Building the Kantorovich potential of three electrons on 6 sites of a face-centred cubic lattice

A finite lattice model has three electrons, at most two per site. With coordinates in units of 1/√2, the sites are A (1,1,0), B (1,0,1), C (2,1,1), D (1,2,1), E (1,1,2), F (0,1,3). The Coulomb pair energy 36/r is rounded to w = 36, 25, 21, 18, 16 at squared distances r² = 1, 2, 3, 4, 5. A pair on one site has w = 50. The mean occupations are ρ = A 0.2, B 0.4, C 1.8, D 0.2, E 0.2, F 0.2. A plan is a mixture of configurations (lists of occupied sites) with these means, and V is the least mean repulsion of any plan. No quantum state with these occupations has less.

The pair energies are
   A  B  C  D  E  F
A 50 36 36 36 25 16
B    50 36 25 36 21
C       50 36 36 18
D          50 36 21
E             50 36
F                50

Given any potential u on the sites, call a configuration's repulsion minus its sum of u its net energy. If c is the lowest of the 50 net energies, averaging gives V ≥ c + Σ u_i ρ_i. Start from the potential of ρ less the one unit of charge nearest the site (its own first), rounded: u = A 66, B 67, C 80, D 65, E 70, F 36. The lowest is ACE, with c = 97 − 66 − 80 − 70 = −119, so V ≥ −119 + 218.2 = 99.2.

If every lowest configuration has at most k electrons in a set S, but ρ(S) > k, raising u on S by δ gains δ(ρ(S) − k), until a fuller configuration ties. Each step scans many sets for an S with a large gain. It lists the configurations that are lowest, then one that ties with them soonest and its present net energy.
1. S = C has ρ = 1.8 but gets 1 from ACE. CCF has 2 there, at 86 − 80 − 80 − 36 = −110, so δ = 9. Now u = (66, 67, 89, 65, 70, 36), c = −128, V ≥ 106.4.
2. S = ABCD has ρ = 2.6 but gets 2 from ACE, CCF. BCD has 3 there, at 97 − 67 − 89 − 65 = −124, so δ = 4. Now u = (70, 71, 93, 69, 70, 36), c = −136, V ≥ 108.8.
3. S = ABC has ρ = 2.4 but gets 2 from ACE, BCD, CCF. BCC has 3 there, at 122 − 71 − 93 − 93 = −135, so δ = 1. Now u = (71, 72, 94, 69, 70, 36), c = −138, V ≥ 109.2.
4. S = CDE has ρ = 2.2 but gets 2 from ACE, BCC, BCD, CCF. CCE has 3 there, at 122 − 94 − 94 − 70 = −136, so δ = 2. Now u = (71, 72, 96, 71, 72, 36), c = −142, V ≥ 109.6.
5. S = ACD has ρ = 2.2 but gets 2 from ACE, BCC, BCD, CCE, CCF. ACC has 3 there, at 122 − 71 − 96 − 96 = −141, so δ = 1. Now u = (72, 72, 97, 72, 72, 36), c = −144, V ≥ 109.8.

The lowest configurations can now be mixed into ρ, and such a plan attains the bound:
probability | configuration | repulsion | sum of u
0.4 | BCC | 36 + 36 + 50 = 122 | 266
0.2 | ACE | 36 + 25 + 36 = 97 | 241
0.2 | CCD | 50 + 36 + 36 = 122 | 266
0.2 | CCF | 50 + 18 + 18 = 86 | 230
Hence V = 0.4·122 + 0.2·97 + 0.2·122 + 0.2·86 = 109.8, which is 66.72 below the mean field, ½Σ_ij w_ij ρ_i ρ_j = 176.52. Relative to that 66.72, the gap was 16% initially, 5.1% after step 1, 0.90% after step 3 and 0.30% after step 4.

Since c doesn't depend on ρ, the same u is a tangent bound for every other density:
charge moved | tangent bound | exact | an optimal plan
0.2 from A to D | 109.8 + 0.2·0 = 109.8 | 109.8 | 0.2 BCC + 0.2 BCD + 0.2 CCD + 0.2 CCE + 0.2 CCF
0.2 from E to F | 109.8 − 0.2·36 = 102.6 | 102.6 | 0.4 CCF + 0.2 ACC + 0.2 BCC + 0.2 BCD
0.2 from F to A | 109.8 + 0.2·36 = 117 | 117 | 0.4 BCC + 0.2 ACC + 0.2 ACE + 0.2 CCD
0.2 from F to E | 109.8 + 0.2·36 = 117 | 117 | 0.4 BCC + 0.2 ACE + 0.2 CCD + 0.2 CCE